Sharing the kinetic energy among the terms of the potential 2 ln r + r in two dimensions

In the continuum in two dimensions, H = −∇² + V(r) (ħ = 1, mass ½), with V(r) = 2 ln r + r. Bound the lowest level E for |m| = 1, |m| = 2 and |m| = 4 by splitting H into two one-term problems. Errors, in brackets, are relative to the kinetic energy.

Bounds are rounded outwards (lower ones down, upper ones up), and the scaled levels ε are rounded down. Errors come from the printed numbers.

Give each term a share x of T = −∇². The lowest level of a sum is at least the sum of the lowest levels, which by scaling are 2[ε − ½ ln(2/x)] for 2 ln r and x^(1/3) ε for r. Each ε is the level for coefficients of unit size. It depends on λ, where the centrifugal term is (λ² − ¼)/r². Validated node counts bound ε from below. The best shares make ⟨T⟩ equal in the pieces' own ground states. Next, λ²/r² can have its own shares y, so that a piece's kinetic part is proportional to x(−d²/dr² − 1/(4r²)) + yλ²/r², and its own λ is λ√(y/x). The best y make the pieces agree on ⟨1/r²⟩ too. Moments are uncertified, as is a piece's slack, which is its energy in the true state minus its lowest level. Errors are measured from the middle of the true level's interval.

For |m| = 1, λ = 1, and the true level has 3.691602 < E < 3.691603, ⟨T⟩ ≈ 1.72 and ⟨1/r²⟩ ≈ 0.960. With ε = 1.38618 and 2.87209, equal shares give 1.3861 + 2.2796, or E ≥ 3.665 (1.5%), and ⟨T⟩ ≈ 2.00 and 1.52. Shares 0.583 and 0.417 give 1.53964 + 2.14574, or E ≥ 3.6853 (0.37%), with ⟨T⟩ ≈ 1.72 and 1.72, and ⟨1/r²⟩ ≈ 0.995 and 0.912. With both kinds of share:
term | x | y | own λ | ε | level | ⟨1/r²⟩ | share of slack
2 ln r | 0.53 | 0.625 | 1.0859 | 1.43484 | 1.54165 | 0.961 | 49%
r | 0.47 | 0.375 | 0.89324 | 2.76237 | 2.14774 | 0.961 | 51%
This sums to E ≥ 3.6893 (0.13%), so y removes 63% of the error. The radial function r exp(−½(r/b)²) has ⟨H⟩ ≈ 2/b² + 0.422784 + 2 ln b + 1.32934b. At b = 1.08 that is 1.7147 + 0.5767 + 1.4357, so E ≤ 3.728 (2.1%). The radial function r exp(−½(r/b)^1.6) has ⟨H⟩ ≈ 1.227319/b² + 0.878946 + 2 ln b + 1.693587b. At b = 0.846 that is 1.714813 + 0.544474 + 1.432775, so E ≤ 3.69207 (0.027%).

For |m| = 2, λ = 2, and the true level has 5.3375100 < E < 5.3375101, ⟨T⟩ ≈ 2.01 and ⟨1/r²⟩ ≈ 0.360. With ε = 1.84437 and 3.8175, equal shares give 2.302446 + 3.029952, or E ≥ 5.3323 (0.26%), and ⟨T⟩ ≈ 2.00 and 2.02. Shares 0.497 and 0.503 give 2.29643 + 3.03600, or E ≥ 5.3324 (0.25%), with ⟨T⟩ ≈ 2.01 and 2.01, and ⟨1/r²⟩ ≈ 0.370 and 0.350. With both kinds of share:
term | x | y | own λ | ε | level | ⟨1/r²⟩
2 ln r | 0.43 | 0.525 | 2.2099 | 1.91878 | 2.30044 | 0.360
r | 0.57 | 0.475 | 1.8257 | 3.6617 | 3.03604 | 0.360
This sums to E ≥ 5.3364 (0.055%), so y removes 78% of the error. The radial function r² exp(−½(r/b)^1.6) has ⟨H⟩ ≈ 1.6830942/b² + 1.4781717 + 2 ln b + 2.2150515b. At b = 0.914 that is 2.0147262 + 1.2983223 + 2.0245571, so E ≤ 5.337606 (0.0048%).

For |m| = 4, λ = 4, and the true level has 7.7659213 < E < 7.7659214, ⟨T⟩ ≈ 2.53 and ⟨1/r²⟩ ≈ 0.132. With ε = 2.39627 and 5.42902, equal shares give 3.4062 + 4.3090, or E ≥ 7.715 (2.0%), and ⟨T⟩ ≈ 2.00 and 2.87. Shares 0.395 and 0.605 give 3.17052 + 4.59170, or E ≥ 7.7622 (0.15%), with ⟨T⟩ ≈ 2.53 and 2.53, and ⟨1/r²⟩ ≈ 0.134 and 0.130. With both kinds of share:
term | x | y | own λ | ε | level | ⟨1/r²⟩
2 ln r | 0.32 | 0.411 | 4.5332 | 2.50346 | 3.174339 | 0.131
r | 0.68 | 0.589 | 3.7227 | 5.22104 | 4.591205 | 0.132
This sums to E ≥ 7.76554 (0.015%), so y removes 90% of the error. The radial function r⁴ exp(−½(r/b)^1.6) has ⟨H⟩ ≈ 2.4926842/b² + 2.1880669 + 2 ln b + 3.085632b. At b = 0.992 that is 2.5330509 + 2.1720026 + 3.0609469, so E ≤ 7.766001 (0.0031%).